The transverse-field Ising model on a vertex-sharing pair of tetrahedra, at Γ = 3

With Pauli matrices on 7 sites, H = C − Γ Σ Xᵢ and C = Σ J ZᵢZⱼ over 12 bonds:
J = 2 on 1–2, 1–3, 2–3, 4–5, 4–6
J = −1 on 1–4, 2–4, 3–4, 4–7, 5–6, 5–7, 6–7
Bound the lowest energy E₀.

Bounds are rounded outwards (lower ones down, upper ones up), and the values g(b) are rounded down before they are summed. Errors come from the printed bounds.

C is least, −9, in 6 configurations, such as {1,2,4} down, which frustrates 1–2, 3–4, 4–7. So −9 − 7×3 = −30 ≤ E₀ ≤ −21, the energy with every X = 1. Give each site half of its bonds' energy, of size at most ½Σ|J|. Xᵢ anticommutes with that, so E₀ ≥ −√(3² + 1.5²) − 2×√(3² + 2²) − 3×√(3² + 2.5²) − √(3² + 4²) ≥ −27.281. That ignores frustration. Sharing out only 0.75C, and bounding the rest by C's minimum, E₀ ≥ −0.25×9 − √(3² + 1.125²) − 2×√(3² + 1.5²) − 3×√(3² + 1.875²) − √(3² + 3²) ≥ −27.019.

No off-diagonal element is positive, so E₀ ≥ min Hψ/ψ over configurations, for any ψ > 0 (Barta). Take ψ = r^(C/2) with r = 0.873. If flipping site i raises C by 2bᵢ, then Hψ/ψ = Σ g(bᵢ) with g(b) = −b/2 − 3×0.873ᵇ, which is at least −5.013 at b = 8, −4.329 at 6, −4.022 at 5, −3.743 at 4, −3.497 at 3, −3.287 at 2, −3.119 at 1, −3 at 0, −2.937 at −1, −2.937 at −2, −3.009 at −3, −3.165 at −4, −3.417 at −5, −3.777 at −6, −4.893 at −8. The worst configuration at each value of C:
C | configurations | down spins of the worst | Hψ/ψ
−9 | 6 | {1,2,4} | 3g(4) + g(3) + 3g(1) ≥ −24.083
−7 | 12 | {1,4} | g(5) + 2g(4) + g(2) + g(1) + 2g(−1) ≥ −23.788
−5 | 6 | {1,2,5,6} | g(5) + g(4) + 2g(2) + 3g(−1) ≥ −23.15
−3 | 20 | {1,2,3,4} | g(6) + 2g(4) + g(1) + 3g(−3) ≥ −23.961
−1 | 32 | {5,6} | g(8) + 2g(2) + g(−1) + 3g(−3) ≥ −23.551
1 | 12 | {1,4,5} | g(5) + g(2) + 3g(−1) + g(−2) + g(−4) ≥ −22.222
3 | 14 | {4} | 2g(4) + g(1) + g(0) + 3g(−5) ≥ −23.856
5 | 12 | {1,2,3,5,6} | 3g(2) + g(−1) + 3g(−5) ≥ −23.049
9 | 8 | {1,2,3} | g(3) + 2g(0) + 3g(−5) + g(−6) ≥ −23.525
11 | 4 | {4,5} | g(2) + g(−1) + 2g(−4) + 3g(−5) ≥ −22.805
15 | 2 | {4,5,6} | 2g(−2) + g(−3) + 3g(−5) + g(−8) ≥ −24.027
So Barta's bound is E₀ ≥ −24.083.

The eigenvector certifies −22.89986 ≤ E₀ ≤ −22.89985. It has mean X ≈ 0.92, and weight ≈ 0.16 on the 6 minima of C. Optimized Barta and Rayleigh bounds, with sizes counted after symmetry, and errors from that upper end relative to the 1.89985 that it gains below −21:
  log ψ ∝ C (1 parameter): −24.072 (62%) and −22.855 (2.4%)
  a weight per bond (6 parameters): −23.223 (17%) and −22.8953 (0.24%)
  + ZᵢZⱼ at distance 2 (8 parameters): −23.004 (5.5%) and −22.89933 (0.027%)
  + any function of each bᵢ (16 parameters): −22.915 (0.80%) and −22.89981 (<0.01%)
Minimizing ⟨H⟩ subject only to ⟨O†O⟩ ≥ 0 needs no enumeration. It gives −22.988 (4.6%; 28 moments, 0.2 s) with O spanned by 1 and single Paulis, −22.988 (4.6%; 54 moments) with bond ZZ too and −22.89987 (<0.01%; 206 moments, 0.1 s) with all bond strings.

The two simple lower bounds at other fields, each retuned, with wC shared out among the sites and the rest bounded by C's minimum:
Γ | w | anticommutation ≥ | r | Barta ≥ | E₀ ≤
0.25 | 0.05 | −10.51 | 0.61 | −9.62 | −9.20
1 | 0.25 | −15.01 | 0.755 | −12.68 | −11.50
10 | 1 | −72.21 | 0.954 | −71.20 | −70.63